First hole band in a continuum model of WSe₂/MoS₂ at 2°

Take a moiré period of 6.3 nm and a mass of 0.43 mₑ, rounded so that a wave p = (h, j), in reciprocal vectors 60° apart, costs 118|p|² = 118(h² + hj + j²) meV. Summing over g = (1, 0), (−1, 1), (0, −1), and with illustrative couplings, one valley's holes see −30 Σ cos(g·r + 140°). K is (1/3, 1/3). With bands E₁(k) ≤ E₂(k) ≤ …, bound the first one's width W and the gap Δ = min E₂ − max E₁.

Bounds not marked as approximate are rounded outwards (lower ones down, upper ones up), scaled squared distances up and margins down. Percentages and bounds on W and Δ come from the printed numbers.

The potential is at least −84.6, so H ≥ 118|p|² − 84.6. Using that on the waves beyond a cutoff, in the Schur complement, gives a lower matrix to set against Ritz's. At Γ and ±K, combine each wave with its turns by 120°, which takes (1, 0) to (−1, 1), and by 240°, weighted by 1, ωᵐ and ω²ᵐ, with ω = exp(2πi/3). H conserves this rotation index m, and the waves with |p|² ≤ 1/3 give these small matrices:

k | m | diagonal entry | lowest level ≤ | with more waves
Γ | 0 | 0 | 0 | [−12.6, −12.5]
Γ | 1 | – | – | [99.9, 100.0]
Γ | 2 | – | – | [99.9, 100.0]
K | 0 | 118/3 − 30 cos 140° ≈ 62.31 | 62.4 | [54.9, 55.0]
K | 1 | 118/3 − 30 cos 260° ≈ 44.54 | 44.6 | [42.0, 42.1]
K | 2 | 118/3 − 30 cos 20° ≈ 11.14 | 11.2 | [3.6, 3.7]

Time reversal gives −K the levels of K, with m = 1 and 2 exchanged. In the whole zone |k| ≤ 1/√3, and one lower matrix serves for all levels below 96 if the omitted waves lie higher:

waves | omitted waves at least | upper − lower for E₁ and E₂ at the corners
13 | 118(√4 − 1/√3)² − 84.6 ≈ 154 | up to about 5.0
19 | 118(√7 − 1/√3)² − 84.6 ≈ 420 | up to about 0.041
37 | 118(√12 − 1/√3)² − 84.6 ≈ 899 | up to about 4.3×10⁻⁵

The symmetry k → −k, the rotations and a mirror with complex conjugation leave 1/12 of the zone, a triangle with corners Γ = (0, 0), M = (1/2, 0) and K = (1/3, 1/3). Cut it into cells, and let μ ≤ E₁ be the lower matrix's least eigenvalue. For any point c, μ − 118|k − c|² is concave in k, so its least value at the corners bounds the whole cell. With rounded entries, four triangles give E₁ ≥ −13.0:

corners | μ there | c | 118 × squared distance to c | least difference
Γ, (1/4, 0), (1/12, 1/12) | −12.6, −7.2, −10.7 | (0.03, 0) | 0.2, 5.8, 1.7 | −13.0
(1/12, 1/12), (1/4, 0), (1/6, 1/6) | −10.7, −7.2, −5.5 | (1/12, 1/12) | 0, 2.5, 2.5 | −10.7
(1/6, 1/6), M, K | −5.5, 1.2, 3.6 | (0.22, 0.14) | 0.3, 7.0, 8.6 | −5.8
(1/4, 0), M, (1/6, 1/6) | −7.2, 1.2, −5.5 | (0.24, 0.03) | 0.1, 7.2, 1.7 | −7.3

From above, freeze each cell's lowest state at its centre. Its energy is convex in k, so the corners prove E₁ ≤ 8.8, as the worst cell keeps the better bound that the same test gave on a larger cell, from which it was cut:

corners | frozen state's energy there | bound kept from a larger cell
Γ, (1/4, 0), (1/6, 1/6) | −11.5, −6.7, −4.7 | –
(1/6, 1/6), (1/3, 1/12), K | −3.1, −0.7, 10.2 | 8.8 on (1/6, 1/6), M, K
(1/4, 0), M, (1/6, 1/6) | −6.2, 7.2, −4.4 | –
(1/3, 1/12), M, K | 0.8, 2.9, 7.9 | –

E₂ is bounded from below like E₁, after adding to the lower matrix a large multiple of the projector on the centre's lowest state, which has rank one. Conversely, E₁ ≤ −12.52023 at Γ, E₁ ≥ 3.62046 at K and E₂ ≤ 38.07133 at M, so Δ ≤ 34.45087 and W ≥ 16.14069. The slack is the distance to that, as a share of it. Now bisect the worst cell repeatedly, each half keeping its parent's bound if that is better. Here the corner values and distances aren't rounded.

triangles, at most | min E₁ ≥ | max E₁ ≤ | min E₂ ≥ | W ≤ | slack | time
4 | −12.7 | 8.8 | 34.2 | 21.5 | 33% | 0.1 s
16 | −12.53 | 3.87 | 37.98 | 16.40 | 1.6% | 0.4 s
64 | −12.52027 | 3.62051 | 38.07130 | 16.14078 | 0.00056% | 1.3 s

So 16.14069 ≤ W ≤ 16.14078 and 34.45079 ≤ Δ ≤ 34.45087 meV. The band is isolated, with Δ/W ≥ 2.1, and has m = 0, 2 and 1 at Γ, K and −K.

As the amplitude varies from its 30 meV, these are the lowest state's m and the least margin by which it lies below the next:

amplitude | Γ | K | −K
2 | 0, by 116 | 2, by 2.2 | 1, by 2.2
6 | 0, by 112 | 2, by 6.9 | 1, by 6.9
20 | 0, by 106 | 2, by 24 | 1, by 24
60 | 0, by 124 | 2, by 81 | 1, by 81